Anharmonic zero-point energy of ClZnBr

In dimensionless normal coordinates q ∈ ℝ⁴, without rotational and Coriolis terms, model ClZnBr by H = Σωᵢ(pᵢ² + qᵢ²)/2 + V₃ + V₄ + 0.015Σqᵢ⁶, with pᵢ = −i∂ᵢ. In cm⁻¹, ω₁ = 463 (Zn–Cl stretch), ω₂ = 265 (Zn–Br stretch), ω₃ = 94 (bend) and ω₄ = 94 (bend), and

V₃ = −12q₁³ − 26q₁²q₂ + 5.9q₁q₂² + 14(q₁q₃² + q₁q₄²) − 7.5q₂³ + 11(q₂q₃² + q₂q₄²),
V₄ = 0.81q₁⁴ + 1.5q₁²q₂² − 3.2(q₁²q₃² + q₁²q₄²) + 0.31q₂⁴ − 1.1(q₂²q₃² + q₂²q₄²) + 0.34(q₃⁴ + q₄⁴) + 0.69q₃²q₄².

These are the leading terms, rounded, of a fit to B3LYP/def2-TZVPP gradients, and the sextic wall is added by hand. Bound the lowest eigenvalue E. All claims are about this model, not about experiment.

Bounds, including any figure marked "at least", are rounded outwards (lower ones down, upper ones up), and the threshold for t is rounded up. Widths and percentages come from the printed numbers.

The wall is needed. Without it, the potential along q = t(0, −1, 1, 0) is 179.5t² − 3.5t³ − 0.45t⁴, negative beyond t = 16.5, so a wave packet moved out there has arbitrarily low energy.

The harmonic ground state has energy 458, plus ¾(0.81 + 0.31 + 0.68) + ¼(1.5 − 6.4 − 2.2 + 0.69) = −0.2525 from V₄ and 0.1125 from the wall. So E ≤ 457.86. At second order, V₃'s mean slopes lower this by 1.05²/926 + 13.25²/530 = 0.33244, and its three-quantum states by 0.56557 (0.14190 from q₁²q₂). The result, 456.96199, is no bound.

For polynomials Wᵢ(q), ‖(∂ᵢ + Wᵢ)ψ‖² ≥ 0 says that pᵢ² ≥ ∂ᵢWᵢ − Wᵢ². So E ≥ L if the potential plus Σωᵢ(∂ᵢWᵢ − Wᵢ²)/2 − L is a sum of squares. A semidefinite program finds W and Gram matrices of sizes 16, 8, 8 and 3, which are then made exact and checked. The slack is the distance from L to the best upper bound, 456.9564, relative to the 0.904 by which the harmonic state lies above that.

terms in Wᵢ | coefficients | L | slack | time
linear | 8 | 255.8 | 22300% | 200 ms
linear, and qᵢ², qᵢ³ | 14 | 413.9 | 4760% | 100 ms
any quadratic (without qᵢ³) | 22 | 385.9 | 7860% | 200 ms
cubic in qᵢ and one other mode | 42 | 456.85 | 12% | 100 ms
any cubic | 48 | 456.864 | 10% | 200 ms

Ritz's method gives E ≤ 457.528 with up to 2 quanta (15 states), 456.9581 with up to 4 quanta (70 states), 456.9565 with up to 6 quanta (210 states) and 456.9564 with up to 14 quanta (3060 states).

The last certificate's largest terms are

W₁ ≈ 0.9986q₁ − 0.0459q₁q₂ − 0.0259q₁² + 0.0216q₃² + 0.0216q₄²
W₂ ≈ 1.0008q₂ − 0.0506 − 0.0282q₂² + 0.0238q₃² + 0.0238q₄²
W₃ ≈ 0.9945q₃ + 0.0496q₂q₃ + 0.0434q₁q₃ − 0.0124q₁²q₃ − 0.0027q₂²q₃
W₄ ≈ 0.9945q₄ + 0.0496q₂q₄ + 0.0434q₁q₄ − 0.0124q₁²q₄ − 0.0027q₂²q₄

To first order, −26q₁²q₂ calls for 2·(−26)/1191 = −0.044 as the coefficient of q₁q₂ in W₁; the optimum has −0.046. The dual program is a relaxation: it minimizes the energy over moments of q that obey just these inequalities. The next table gives the fall in L when one Wᵢ alone is kept linear, and uncertified moments for linear W / cubic W / the best Ritz state.

mode | loss | ⟨q⟩ | ⟨q²⟩ | ⟨q⁴⟩
1 (463) | 73 | −0.099 / 0.002 / 0.002 | 0.954 / 0.504 / 0.503 | 49.17 / 0.76 / 0.76
2 (265) | 11 | 0.008 / 0.050 / 0.050 | 0.698 / 0.506 / 0.505 | 24.22 / 0.76 / 0.77
3 (94) | 0.17 | 0 | 1.256 / 0.505 / 0.504 | 74.26 / 0.79 / 0.76
4 (94) | 0.17 | 0 | 1.256 / 0.505 / 0.504 | 74.26 / 0.79 / 0.76

Of the first row's slack, the second row (one-mode terms) removes 79%, and the fourth (those and pairs of modes) 99.947%. For this model of ClZnBr, 456.864 ≤ E ≤ 456.9564, a width of 0.020% of E. The harmonic value 458 is too high by at least 1.0, and the second-order one is too high by at least 0.0055. With the wall raised from 0.015, the same methods give [457.02, 457.19] (width 0.17) at 0.045 and [457.50, 457.98] (width 0.48) at 0.15.

Gaps and ratios use the printed bounds unless stated. Intermediate decimals and uncertified values are each rounded from full precision. The final lower bound is the row 'any cubic', and needs its whole certificate, not just the terms printed.